Lattice gas on the bcc lattice, with a hard core, V₃ and V₄

The infinite bcc lattice consists of the integer points (x, y, z) with all three coordinates even or all odd, with metric R² = x² + y² + z². Each site has an occupation n = 0 or 1, and H = Σ V nᵢnⱼ, counting each pair once, with couplings labelled by symmetry class. No two particles may form a pair of class 1.

class | R² | example | pairs per site
1 | 3 | (0,0,0) to (1,1,1) | 4
3 | 8 | (0,0,0) to (2,2,0) | 6
4 | 11 | (0,0,0) to (3,1,1) | 12

Bound the least energy per site E₀ at each density θ from 0 to close packing, for (V₃, V₄) = (5, 1), (10, 3), (3, 1), (5, −1) and (8, 7).

With spatial averages θ = ⟨n⟩ and P = ⟨nᵢnⱼ⟩, the energy per site is E = 6V₃P₃ + 12V₄P₄. An inequality that holds in every state of a small cluster can be averaged over all the cluster's symmetry images. That makes it a linear constraint on these moments in any configuration, periodic or not. Below, a, b, c, … are the values on a cluster's sites, in order, and brackets give the classes of their pairs. Coexisting domains of two structures attain the chord between their points (θ, E). Kanamori's method proves a chord to be E₀ by writing E minus the chord as a sum of nonnegative terms.

For (5, 1), E = 30P₃ + 12P₄. A search of periodic cells suggests these structures, with moments (θ, P₃, P₄):
I: the empty lattice; (0, 0, 0); E = 0
II: particles only at (0,0,0), with periods (2,2,2), (2,−2,2), (−2,2,2) (8-site cell, space group Im-3m); (1/8, 0, 0); E = 0
III: particles only where 3x − z ≡ 0 mod 12 (6-site cell, space group C2/m); (1/6, 0, 1/36); E = 1/3
IV: particles only where 2x + z ≡ 0 mod 5 (5-site cell, space group I4/m); (1/5, 0, 1/15); E = 4/5
V: particles only where z ≡ 0 mod 3 (3-site cell, C11b order); (1/3, 1/9, 1/9); E = 14/3
VI: particles only where x ≡ 0 mod 2 (2-site cell, B2 order); (1/2, 1/2, 0); E = 15

Chord I–II is exact, as E = 30P₃ + 12P₄ ≥ 0.
On the 14-site cluster a (0,0,−2), b (1,−1,−1), c (−1,1,−1), d (0,−2,0), e (−2,0,0), f (0,0,0), g (2,2,0), k (−1,−1,1), l (1,1,1), m (3,1,1), o (1,3,1), p (2,0,2), r (0,2,2), s (1,1,3), add these lines, whose means follow the arrows:
  −2(b + c + f + g + k + l + p + r) → −16θ
  2(bc + bk + bl + ck + cl + fg + fp + fr + gp + gr + kl + pr) + ad + ae + de + mo + ms + os → 30P₃
  2(bg + bp + cg + cr + kp + kr) + ak + al + be + cd + dl + el + fm + fo + fs + gs + mr + op → 24P₄
  2(br + cp + gk) − (am + ao + dm + ds + eo + es) → 0, in a further class 7, with R² = 19
Over 612 allowed states the least sum is −2, so L₁ = 1 − 8θ + 15P₃ + 12P₄ ≥ 0.
Chord II–III is exact, as E − (8θ − 1) = L₁ + 15P₃ ≥ 0.
On the 7-site cluster a (1,1,−1), b (0,0,0), c (2,2,0), d (1,−1,1), e (−1,1,1), f (2,0,2), g (0,2,2) [ab, ac, bd, be, df, eg excluded; ad, ae, bc, bf, bg, cf, cg, de, fg in class 3; af, ag, cd, ce, dg, ef in 4], the integer N = a+b+c+d+e+f+g has ⟨N⟩ = 7θ and ⟨N²⟩ = 7θ + 18P₃ + 12P₄, so (N−1)(N−2) ≥ 0 gives L₂ = 1 − 7θ + 9P₃ + 6P₄ ≥ 0.
Chord III–IV is exact, as E − (14θ − 2) = 2L₂ + 12P₃ ≥ 0.
On the centred tetrahedron a (0,0,0), b (2,2,0), c (1,1,1), d (2,0,2), e (0,2,2) [ac, bc, cd, ce excluded; ab, ad, ae, bd, be, de in 3], N = a+b+c+d+e has ⟨N⟩ = 5θ and ⟨N²⟩ = 5θ + 12P₃, so (N−1)(N−2) ≥ 0 gives L₃ = 1 − 5θ + 6P₃ ≥ 0.
On the octahedron a (1,1,−1), b (2,0,0), c (0,2,0), d (1,−1,1), e (−1,1,1), f (0,0,2) [ab, ac, bd, ce, df, ef excluded; ad, ae, bc, bf, cf, de in 3; af, be, cd in 4], N = a+b+c+d+e+f has ⟨N⟩ = 6θ and ⟨N²⟩ = 6θ + 12P₃ + 6P₄, so (N−1)(N−2) ≥ 0 gives L₄ = 1 − 6θ + 6P₃ + 3P₄ ≥ 0.
Chord IV–V is exact, as E − (29θ − 5) = L₃ + 4L₄ ≥ 0.
On the tetrahedron a (−1,1,−1), b (0,0,0), c (2,2,0), d (1,1,1) [ab, bd, cd excluded; ad, bc in 3; ac in 4], N = a+b+c+d has ⟨N⟩ = 4θ and ⟨N²⟩ = 4θ + 4P₃ + 2P₄, so (N−1)(N−2) ≥ 0 gives L₅ = 1 − 4θ + 2P₃ + P₄ ≥ 0.
On a (−1,1,−1), b (0,0,0), c (2,0,0), d (0,2,0), e (1,1,1) [ab, ad, be, ce, de excluded; bc, bd in a further class 2, with R² = 4; ae in 3; ac in 4], L₆ = ⟨(1−a)(1−b)(1−d)(1−e) + c(1−a)(1−b)⟩ = 1 − 3θ + P₃ − P₄ ≥ 0.
Chord V–VI is exact, as E − (62θ − 16) = 14L₅ + 2L₆ ≥ 0.
On (0,0,0), (2,2,0) [in class 3], L₇ = ⟨b(1−a)⟩ = θ − P₃ ≥ 0.
Also 1/2 − θ = (1/4)L₅ + (1/4)L₆ + (3/4)L₇, so VI is close-packed.

So at chemical potential μ the ground state has θ = 1/8 for 0 < μ < 8, θ = 1/6 for 8 < μ < 14, θ = 1/5 for 14 < μ < 29 and θ = 1/3 for 29 < μ < 62. A linear program at fixed θ also bounds E₀, starting from the range that the one-site moment leaves each term alone (Fréchet's inequalities). The table gives its bound at the θ of II, III, IV, V and VI as larger clusters are admitted, and the worst gap there, relative to |E| = 15 of VI.

θ | 1/8 | 1/6 | 1/5 | 1/3 | 1/2 | gap
each term alone (Fréchet) | 0 | 0 | 0 | 0 | 0 | 100%
plus L on ≤ 4 sites | 0 | 0 | 0 | 4 | 27/2 | 10%
plus L on ≤ 5 sites | 0 | 0 | 0 | 14/3 | 15 | 5.3%
plus L on ≤ 6 sites | 0 | 0 | 4/5 | 14/3 | 15 | 2.2%
plus L on ≤ 7 sites | 0 | 1/3 | 4/5 | 14/3 | 15 | 0
plus L on ≤ 14 sites | 0 | 1/3 | 4/5 | 14/3 | 15 | 0

For (10, 3), E = 60P₃ + 36P₄. The candidates are:
I: θ = 0, E = 0
II: θ = 1/8, E = 0
III: θ = 1/6, E = 1
IV: θ = 1/5, E = 12/5
VII: particles only at (0,0,0), with periods (0,2,0), (2,0,2), (2,0,−2) (4-site cell, space group P4/mmm); (1/4, 1/12, 0); E = 5
V: θ = 1/3, E = 32/3
VIII: particles only at (0,0,0), (2,0,0), (0,2,0), with periods (2,2,2), (2,−2,2), (−2,2,2) (8-site cell, space group Im-3m); (3/8, 1/4, 0); E = 15
VI: θ = 1/2, E = 30

Chord I–II is exact, as E = 60P₃ + 36P₄ ≥ 0.
Chord II–III is exact, as E − (24θ − 3) = 3L₁ + 15P₃ ≥ 0.
Chord III–IV is exact, as E − (42θ − 6) = 6L₂ + 6P₃ ≥ 0.
Chord IV–VII is exact, as E − (52θ − 8) = 4L₂ + 4L₄ ≥ 0.
On a (0,0,−2), b (−1,−1,−1), c (1,1,−1), d (0,−2,0), e (−2,0,0), f (2,0,0), g (0,2,0), k (1,−1,1), l (−1,1,1), m (0,0,2), add:
  −6(a + d + e + f + g + m) − 8(b + c + k + l) → −68θ
  4(bc + bk + bl + ck + cl + kl) + 3(ad + ae + af + ag + de + df + dm + eg + em + fg + fm + gm) → 60P₃
  3(ak + al + bf + bg + bm + cd + ce + cm + dl + ek + fl + gk) → 36P₄
Over 113 allowed states the least sum is −12, so L₈ = 3 − 17θ + 15P₃ + 9P₄ ≥ 0.
Chord VII–V is exact, as E − (68θ − 12) = 4L₈ ≥ 0.
On the sites of L₂, N = a+b+c+d+e+f+g has ⟨N⟩ = 7θ and ⟨N²⟩ = 7θ + 18P₃ + 12P₄, so (N−2)(N−3) ≥ 0 gives L₉ = 3 − 14θ + 9P₃ + 6P₄ ≥ 0.
Chord V–VIII is exact, as E − (104θ − 24) = 12L₅ + 4L₉ ≥ 0.
Chord VIII–VI is exact, as E − (120θ − 30) = 30L₅ + 6P₄ ≥ 0.
So θ = 1/8 for 0 < μ < 24, θ = 1/6 for 24 < μ < 42, θ = 1/5 for 42 < μ < 52, θ = 1/4 for 52 < μ < 68, θ = 1/3 for 68 < μ < 104 and θ = 3/8 for 104 < μ < 120.

For (3, 1), E = 18P₃ + 12P₄. The candidates are:
I: θ = 0, E = 0
II: θ = 1/8, E = 0
III: θ = 1/6, E = 1/3
VII: θ = 1/4, E = 3/2
V: θ = 1/3, E = 10/3
VIII: θ = 3/8, E = 9/2
VI: θ = 1/2, E = 9

Chord I–II is exact, as E = 18P₃ + 12P₄ ≥ 0.
Chord II–III is exact, as E − (8θ − 1) = L₁ + 3P₃ ≥ 0.
Chord III–VII is exact, as E − (14θ − 2) = 2L₂ ≥ 0.
On a (0,0,−2), b (−1,−1,−1), c (1,1,−1), d (0,−2,0), e (−2,0,0), f (0,0,0), g (2,0,0), k (0,2,0), l (1,−1,1), m (−1,1,1), o (1,1,1), p (3,1,1), r (1,3,1), s (0,0,2), t (2,2,2), u (1,1,3), add:
  −(a + d + e + p + r + u) − 2(b + c + g + k + l + m + s + t) → −22θ
  ad + ae + bc + bl + bm + cl + cm + de + gk + gs + gt + ks + kt + lm + pr + pu + ru + st → 18P₃
  al + am + bg + bk + bs + cd + ce + ct + dm + el + gr + gu + kp + ku + lt + mt + ps + rs − (ao + do + eo + fp + fr + fu) → 12P₄
Over 1,184 allowed states the least sum is −4, so L₁₀ = 2 − 11θ + 9P₃ + 6P₄ ≥ 0.
Chord VII–V is exact, as E − (22θ − 4) = 2L₁₀ ≥ 0.
Chord V–VIII is exact, as E − (28θ − 6) = 2L₉ ≥ 0.
Chord VIII–VI is exact, as E − (36θ − 9) = 9L₅ + 3P₄ ≥ 0.
So θ = 1/8 for 0 < μ < 8, θ = 1/6 for 8 < μ < 14, θ = 1/4 for 14 < μ < 22, θ = 1/3 for 22 < μ < 28 and θ = 3/8 for 28 < μ < 36.

For (5, −1), E = 30P₃ − 12P₄. The candidates are:
I: θ = 0, E = 0
IV: θ = 1/5, E = −4/5
V: θ = 1/3, E = 2
VI: θ = 1/2, E = 15

On the tetrahedron a (0,0,−2), b (0,−2,0), c (−2,0,0), d (1,1,1) [ab, ac, bc in 3; ad, bd, cd in 4], N = a+b+c−d has ⟨N⟩ = 2θ and ⟨N²⟩ = 4θ + 6P₃ − 6P₄, so N(N−1) ≥ 0 gives L₁₁ = θ + 3P₃ − 3P₄ ≥ 0.
Chord I–IV is exact, as E + 4θ = 4L₁₁ + 18P₃ ≥ 0.
On a (1,1,−1), b (0,0,0), c (2,0,0), d (0,2,0), e (2,2,0), f (1,−1,1), g (−1,1,1), k (1,1,1), l (3,1,1), m (1,3,1), o (0,0,2), p (2,2,2), r (1,1,3), add:
  4r + f + g + l + m − 2(b + c + d + e + k) → −2θ
  2(be + cd + op) + co + cp + do + dp → 10P₃
  −(cg + cm + df + dl + fp + gp + lo + mo) − 2(ao + ap + br + cr + dr + er) → −20P₄
  2(bc + bd + ce + de) − (fk + gk + kl + km) − 4kr → 0, in class 2
Over 267 allowed states the least sum is −2, so L₁₂ = 1 − θ + 5P₃ − 10P₄ ≥ 0.
On a (−1,−1,−1), b (1,−1,−1), c (−1,1,−1), d (1,1,−1), e (0,0,0), f (2,0,0), g (0,2,0), k (2,2,0), l (−1,−1,1), m (1,−1,1), o (−1,1,1), p (1,1,1), r (0,0,2), s (2,0,2), t (0,2,2), u (2,2,2), add:
  −2(b + c + k + l + s + t) − 3(e + p) → −18θ
  3(ad + am + ao + dm + do + fg + fr + fu + gr + gu + mo + ru) + bc + bl + bp + cl + cp + ek + es + et + ks + kt + lp + st → 48P₃
  −4(af + ag + ar + dr + du + fo + gm + mu + ou) → −36P₄
  ab + ac + al + bd + bm + cd + co + fk + fs + gk + gt + ku + lm + lo + rs + rt + su + tu − 3(dp + ef + eg + er + mp + op) → 0, in class 2
  bo + cm + dl + ft + gs + kr − 3(ap + eu) → 0, in a further class 5, with R² = 12
Over 1,920 allowed states the least sum is −6, so L₁₃ = 1 − 3θ + 8P₃ − 6P₄ ≥ 0.
Chord IV–V is not proved: E − (21θ − 273/53) = (207/53)L₃ + (60/53)L₁₂ + (6/53)L₁₃ ≥ 0 falls 8/53 short, at moments (13/53, 2/53, 5/53) for which no structure was found.
Chord V–VI is exact, as E − (78θ − 24) = 6L₅ + 18L₆ ≥ 0.
At θ = 1/2 the linear program's bound, with Fréchet's inequalities always kept, drops from 15 to 213/25 without L₆. No other single L matters there.

For (8, 7), E = 48P₃ + 84P₄. The candidates are:
I: θ = 0, E = 0
II: θ = 1/8, E = 0
VII: θ = 1/4, E = 4
VIII: θ = 3/8, E = 12
VI: θ = 1/2, E = 24

Chord I–II is exact, as E = 48P₃ + 84P₄ ≥ 0.
On the sites of L₁, add:
  −6(b + c + f + g + k + l + p + r) → −48θ
  6(bc + bk + bl + ck + cl + fg + fp + fr + gp + gr + kl + pr) + 2(ad + ae + de + mo + ms + os) → 84P₃
  6(bg + bp + cg + cr + kp + kr) + 4(ak + al + be + cd + dl + el + fm + fo + fs + gs + mr + op) → 84P₄
  6(br + cp + gk) − 3(am + ao + dm + ds + eo + es) → 0, in class 7
Over 612 allowed states the least sum is −6, so L₁₄ = 1 − 8θ + 14P₃ + 14P₄ ≥ 0.
On a (0,0,−2), b (1,−1,−1), c (−1,1,−1), d (1,1,−1), e (0,−2,0), f (−2,0,0), g (0,0,0), k (2,0,0), l (0,2,0), m (2,2,0), o (−1,−1,1), p (1,−1,1), r (−1,1,1), s (1,1,1), t (3,1,1), u (1,3,1), v (0,0,2), w (2,0,2), β (0,2,2), γ (1,1,3), add:
  −2(d + k + l + p + r + v) − 4(b + c + g + m + o + s + w + β) → −44θ
  4(bc + bo + bs + co + cs + gm + gw + gβ + mw + mβ + os + wβ) + 2(dp + dr + kl + kv + lv + pr) → 60P₃
  2(ao + as + bf + bl + bm + bv + bw + ce + ck + cm + cv + cβ + dw + dβ + es + fs + gt + gu + gγ + ko + lo + mp + mr + mγ + ow + oβ + pβ + rw + tβ + uw) → 60P₄
  2(bβ + cw + mo) − (at + au + et + eγ + fu + fγ) → 0, in class 7
Over 3,829 allowed states the least sum is −6, so L₁₅ = 3 − 22θ + 30P₃ + 30P₄ ≥ 0.
Chord II–VII is not proved: E − (32θ − 72/17) = (24/17)L₁₄ + (16/17)L₁₅ + 36P₄ ≥ 0 falls 4/17 short, at moments (3/17, 1/34, 0) for which no structure was found.
On a (−1,−1,−1), b (1,1,−1), c (0,−2,0), d (−2,0,0), e (2,0,0), f (0,2,0), g (1,−1,1), k (−1,1,1), l (−2,−2,2), m (0,0,2), o (2,2,2), add:
  −2(c + d + e + f + l + o) − 4(a + b + g + k + m) → −32θ
  2(ab + ag + ak + bg + bk + gk) + cd + cl + cm + dl + dm + ef + em + eo + fm + fo + lm + mo → 24P₃
  3(am + bm) + 2(al + bo + gl + go + kl + ko) + ae + af + bc + bd + ck + dg + ek + fg → 26P₄
Over 288 allowed states the least sum is −6, so L₁₆ = 3 − 16θ + 12P₃ + 13P₄ ≥ 0.
Chord VII–VIII is exact, as E − (64θ − 12) = 4L₁₆ + 32P₄ ≥ 0.
Chord VIII–VI is exact, as E − (96θ − 24) = 24L₅ + 60P₄ ≥ 0.
So θ = 3/8 for 64 < μ < 96. This leaves out the structures next to an unproved chord.

The searches whose results were kept took 1 s, with candidate clusters and inequalities already listed.